Magnetization curves of an Ising model on the hyperkagome lattice, with J₁, J₂ and J₂″

The infinite hyperkagome lattice has sites (1,−1,−1), (2,0,−1), (−1,1,−1), (1,0,0), (0,1,0), (−1,2,0), (−1,−1,1), (0,0,1), (2,2,1), (0,−1,2), (2,1,2), (1,2,2), repeated with periods (4,0,0), (0,4,0) and (0,0,4), with metric R² = x² + y² + z². Each site has a spin σ = ±1, and H = Σ J σᵢσⱼ, counting each pair once, with couplings labelled by symmetry class.

class | R² | example | pairs per site
1 | 2 | (1,0,0) to (0,1,0) | 2
2 | 6 | (2,0,−1) to (0,1,0) | 2
2″ | 6 | (0,1,0) to (2,2,1) | 1

Bound the least energy per site E₀ at each magnetization M from 0 to 1, for (J₁, J₂, J₂″) = (8, −2, 1) and (12, 5, −7).

With spatial averages M = ⟨σ⟩ and C = ⟨σᵢσⱼ⟩, the energy per site is E = 2J₁C₁ + 2J₂C₂ + J₂″C₂″. An inequality that holds in every state of a small cluster can be averaged over all the cluster's symmetry images. That makes it a linear constraint on these moments in any configuration, periodic or not. Below, a, b, c, … are the values on a cluster's sites, in order, and brackets give the classes of their pairs. Coexisting domains of two structures attain the chord between their points (M, E). Kanamori's method proves a chord to be E₀ by writing E minus the chord as a sum of nonnegative terms.

For (8, −2, 1), E = 16C₁ − 4C₂ + C₂″. A search of periodic cells suggests these structures, with moments (M, C₁, C₂, C₂″):
I: σ = +1 only where 2x + y ≡ 2, 3 mod 4 (12-site cell); (−1/3, −1/3, 1, −1/3); E = −29/3
II: σ = −1 only where 2x + y ≡ 2, 3 mod 4 (12-site cell); (1/3, −1/3, 1, −1/3); E = −29/3
III: σ = +1 everywhere; (1, 1, 1, 1); E = 13

On the equilateral triangle a (1,0,0), b (3,−1,1), c (2,1,2) [all pairs in class 2″], ⟨(a+b+c)²⟩ = 3 + 6C₂″ ≥ 1, as the sum is odd, so L₁ = 1 + 3C₂″ ≥ 0.
On the equilateral triangle a (1,0,0), b (0,1,0), c (0,0,1) [all pairs in class 1], (a+b+c)² ≥ 1 gives L₂ = 1 + 3C₁ ≥ 0.
Chord I–II is exact, as E + 29/3 = (1/3)L₁ + (16/3)L₂ + 4(1 − C₂) ≥ 0.
On (0,1,0), (2,2,1) [in class 2″], L₃ = ⟨(1−a)(1−b)⟩ = 1 − 2M + C₂″ ≥ 0.
On (1,0,0), (0,1,0) [in class 1], L₄ = ⟨(1−a)(1−b)⟩ = 1 − 2M + C₁ ≥ 0.
Chord II–III is exact, as E − (34M − 21) = L₃ + 16L₄ + 4(1 − C₂) ≥ 0.

So in a field, with energy E − hM, M = 1/3 for 0 < h < 34 and M = 1 for h > 34. A linear program at fixed M also bounds E₀, starting from the range that the one-site moment leaves each term alone (Fréchet's inequalities). At the M of II these already give E₀ ≥ −29/3, which it attains. The L add nothing there.

For (12, 5, −7), E = 24C₁ + 10C₂ − 7C₂″. The candidates are:
IV: σ = −1 only where 2x + y ≡ 1, 2 mod 4 (12-site cell); (0, −1/3, −1/3, 1); E = −55/3
V: σ = −1 only at (0,1,−4), (2,2,−3), (0,3,−2), (2,0,−1), (3,2,0), (0,0,1), (1,2,2), (3,1,3), (1,0,4), (3,3,5), (2,1,6), (1,3,7), with periods (4,0,0), (0,4,0), (0,0,12) (36-site cell); (1/3, −1/3, 1/9, 1); E = −125/9
VI: σ = −1 only at (1,0,0), (3,3,1), (2,1,2), with periods (4,0,0), (0,4,0), (0,0,4) (12-site cell); (1/2, 0, 0, 1); E = −7
III: M = 1, E = 27

On a (2,0,−1), b (3,1,−1), c (1,0,0), d (0,1,0), e (2,2,1), add these lines, whose means follow the arrows:
  −(a + b + c + d) → −4M
  ab + ac + cd → 3C₁
  ad + bc + be → 3C₂
  −de → −C₂″
Over 2⁵ states the least sum is −3, so L₅ = 3 − 4M + 3C₁ + 3C₂ − C₂″ ≥ 0.
Chord IV–V is exact, as E − ((40/3)M − 55/3) = (14/3)L₂ + (10/3)L₅ + (11/3)(1 − C₂″) ≥ 0.
Chord V–VI is exact, as E − ((124/3)M − 83/3) = 14L₄ + (10/3)L₅ + (11/3)(1 − C₂″) ≥ 0.
On (2,0,−1), (0,1,0) [in class 2], L₆ = ⟨(1−a)(1−b)⟩ = 1 − 2M + C₂ ≥ 0.
Chord VI–III is exact, as E − (68M − 41) = 24L₄ + 10L₆ + 7(1 − C₂″) ≥ 0.
So M = 0 for 0 < h < 40/3, M = 1/3 for 40/3 < h < 124/3, M = 1/2 for 124/3 < h < 68 and M = 1 for h > 68. At M = 0 the linear program's bound, with Fréchet's inequalities always kept, drops from −55/3 to −83/3 without L₂ and −25 without L₅. No other single L matters there.

The searches whose results were kept took 0.04 s, with candidate clusters and inequalities already listed.